Moment hierarchy for the spin-1 Heisenberg model on a modulated diamond lattice, J = (−0.5, 0.5, −1, 1)

Spins 1 sit on an infinite diamond lattice with a periodic pattern of couplings. Its 3D cell has four sites (A1, A2, B1, B2), and B2(0,1,0) is B2 shifted by (0,1,0) cells. Each cell's eight bonds form four symmetry classes:
class 1, J₁ = −0.5: A1–A2 (making dimers)
class 2, J₂ = 0.5: A1–B1, A2–B2(0,1,0) (making dimers)
class 3, J₃ = −1: B1–B2(0,0,1) (making dimers)
class 4, J₄ = 1: A1–B1(1,0,0), A1–B1(0,1,0), A2–B2, A2–B2(−1,1,0) (making chains)
H = Σ J Sᵢ·Sⱼ counts each bond once, with ħ = 1. Bound the ground-state energy per site, e.

Bounds and proved ranges are rounded outwards (lower ends down, upper ends up), and a tiny safety margin can shift even round values. Gaps and percentages come from the printed numbers.

Let c₁, c₂, c₃, c₄ be the means of ⟨S·S⟩ over each class. Then e = −0.125 c₁ + 0.25 c₂ − 0.25 c₃ + c₄. Adding angular momenta shows −c₁ ≥ −1 on a bond, −c₃ ≥ −1 on a bond, 2c₄ ≥ −3 on a two-arm star (A1, B1(1,0,0), B1(0,1,0)) and c₂ + 2c₄ ≥ −4 on a three-arm star (A1, B1, B1(1,0,0), B1(0,1,0)). Multiplying by 0.125, 0.25, 0.25 and 0.25 and summing gives e ≥ −2.1250.

Any state bounds e from above. These repeat a unit along the given cell vectors, perhaps with commuting or disjoint gates on top, so that interval arithmetic can evaluate them on the infinite lattice.
optimized unit | repeated by | e ≤
four unentangled spins | (1,0,0) (0,1,0) (0,0,1) | −1.625 + 10⁻⁶
four spins with 8 commuting gates exp(−iθSᶻSᶻ), one a bond, in local axes | (1,0,0) (0,1,0) (0,0,1) | −1.8151
two 10-site clusters | (2,−1,0) (1,−2,1) (0,1,1) | −1.7918
two 10-site clusters joined by three 3-site gates | (2,−1,1) (1,1,0) (1,−1,−1) | −1.8114

The matrix ⟨P†Q⟩ over any list of operators is positive semidefinite in every state. A ground state averaged over symmetries keeps its energy, so entries can be equated under translations and 4 point operations, and many vanish or coincide by spin symmetries and time reversal. Optimizing over the remaining entries, or moments, is a semidefinite program, whose dual certificate is verified in interval arithmetic. Lists are centred on A1 and B1, with 1 included, and reach is the sum of an operator's sites' distances from the centre, in bonds. For example, with A1, A2, B1 as sites 0 to 2, the matrix's real part, summed over components, includes
P \ Q | S₀ | S₁ | S₂ | iS₀×S₁ | iS₀×S₂
S₀ | 2 | c₁ | c₂ | −c₁ | −c₂
S₁ | c₁ | 2 | ⟨S₁·S₂⟩ | c₁ | 0
S₂ | c₂ | ⟨S₁·S₂⟩ | 2 | 0 | c₂
iS₀×S₁ | −c₁ | c₁ | 0 | 4 − c₁ − ⟨(S₀·S₁)²⟩ | 2⟨S₁·S₂⟩ − Re⟨(S₀·S₁)(S₀·S₂)⟩
iS₀×S₂ | −c₂ | 0 | c₂ | 2⟨S₁·S₂⟩ − Re⟨(S₀·S₁)(S₀·S₂)⟩ | 4 − c₂ − ⟨(S₀·S₂)²⟩

rung | operators added (how many at each centre) | moments | e ≥ | relative gap to −1.8151 | uncertified c₁, c₂, c₃, c₄ | seconds
1 | Sᵢ to reach 1 (5+5) | 12 | −3.2501 | 79% | 2.00, −2.00, 2.00, −2.00 | <0.1
2 | Sᵢ to reach 3 (41+41) | 162 | −3.2501 | 79% | 2.00, −2.00, 2.00, −2.00 | <0.1
3 | Sᵢ·Sⱼ on bonds to reach 3 (16+16) | 252 | −3.2501 | 79% | 2.00, −2.00, 2.00, −2.00 | <0.1
4 | Sᵢ×Sⱼ on bonds to reach 3 (16+16) | 408 | −1.9387 | 6.8% | 0.91, −1.07, 0.93, −1.32 | 0.2
5 | rank-2 SᵢSⱼ on bonds to reach 3 (16+16) | 408 | −1.9387 | 6.8% | 0.91, −1.07, 0.93, −1.32 | 0.2
6 | products of spins two steps apart to reach 2 (54+54) | 1074 | −1.8945 | 4.4% | 0.86, −1.04, 0.89, −1.30 | 0.9
7 | three-spin products to reach 2 (24+24) | 1280 | −1.8913 | 4.2% | 0.86, −1.04, 0.89, −1.30 | 1
8 | Sᵢ to reach 4 (83+83); Sᵢ·Sⱼ on bonds to reach 5 (52+52); Sᵢ×Sⱼ on bonds to reach 5 (52+52); rank-2 SᵢSⱼ on bonds to reach 5 (52+52) | 3993 | −1.8775 | 3.4% | 0.85, −1.03, 0.88, −1.29 | 20
Rank 2 is the symmetric traceless part of the tensor product, and pairs two steps apart get all three products. Three-spin products live on connected triples, as Sᵢ(Sⱼ·Sₖ) and Sᵢ·(Sⱼ×Sₖ). The levels of a bond require −c₁ ≥ −1, but rungs 1, 2 and 3 have −2.00, −2.00 and −2.00. Rung 4 has −0.91.

Starting from rung 7's −1.8913, each group of operators is either dropped or extended by one shell, and the extensions' gains were used to choose rung 8:
operators | e ≥ if dropped | next reach (how many) | moments | e ≥ if extended
Sᵢ | −1.9664 | 4 (83+83) | 2259 | −1.8826
Sᵢ·Sⱼ on bonds | −1.9043 | 5 (52+52) | 1862 | −1.8911
Sᵢ×Sⱼ on bonds | −1.9603 | 5 (52+52) | 2432 | −1.8824
rank-2 SᵢSⱼ on bonds | −1.8913 | 5 (52+52) | 3014 | −1.8913
products of spins two steps apart | −1.9200 | not run | – | –
three-spin products | −1.8945 | 3 (72+72) | 2406 | −1.8892
Dropping Sᵢ costs most, 0.0751 or 99% of that rung's gap. Of the extensions that were run, that of Sᵢ×Sⱼ on bonds gains most, 0.0089 or 12% of that rung's gap.

Rung 8 raises the −2.1250 worked out above to −1.8775, with a separate certificate that isn't printed. So −1.8775 ≤ e ≤ −1.8151, which is 0.1901 to 0.2525 below the unentangled state's −1.625. Quantum Monte Carlo on 1024 sites at temperature 1/20 gives an uncertified −1.8476 ± 0.0005, 48% of the way from the lower bound to the upper. Minimizing and maximizing a mean under rung 7 and e ≤ −1.8151 bounds it too.
symmetry-averaged mean | rung 8, uncertified | best trial state | proved range
c₁ | 0.850 | 0.880 | 0.163 to 0.998 (valid, but the solve stopped short)
c₂ | −1.029 | −1.031 | −1.373 to −0.538
c₃ | 0.881 | 0.880 | not run
c₄ | −1.294 | −1.227 | −1.398 to −1.130
S·S on A1–B2 (2 steps) | −0.870 | not run | −1.154 to −0.064
S·S on A1–A1(1,0,0) (2 steps) | 0.865 | not run | 0.394 to 0.995
S·S on A1–A2(1,0,0) (3 steps) | 0.839 | not run | ≥ −0.268
S·S on A1–A2(−1,0,0) (3 steps) | 0.858 | not run | not run
S·S on A1–B2(1,0,0) (4 steps) | −0.857 | not run | not run

At other values of J₁, rung 7 and a state with commuting gates, its repeating unit and angles chosen afresh for each row, give these bounds, beside the rung's uncertified means:
J₁ | e ≥ | e ≤ | relative gap | c₁ | c₂ | c₃ | c₄ | S·S on A1–B2
−1.1 | −2.0248 | −1.9486 | 3.9% | 0.91 | −1.05 | 0.91 | −1.29 | −0.96
−0.9 | −1.9796 | −1.9038 | 4.0% | 0.90 | −1.05 | 0.90 | −1.29 | −0.94
−0.7 | −1.9350 | −1.8593 | 4.1% | 0.88 | −1.04 | 0.90 | −1.30 | −0.92
−0.3 | −1.8487 | −1.7713 | 4.4% | 0.84 | −1.03 | 0.88 | −1.31 | −0.86
−0.1 | −1.8087 | −1.7278 | 4.7% | 0.73 | −1.03 | 0.87 | −1.32 | −0.75
0.3 | −1.8515 | −1.7749 | 4.3% | −0.93 | −1.03 | 0.88 | −1.30 | 0.84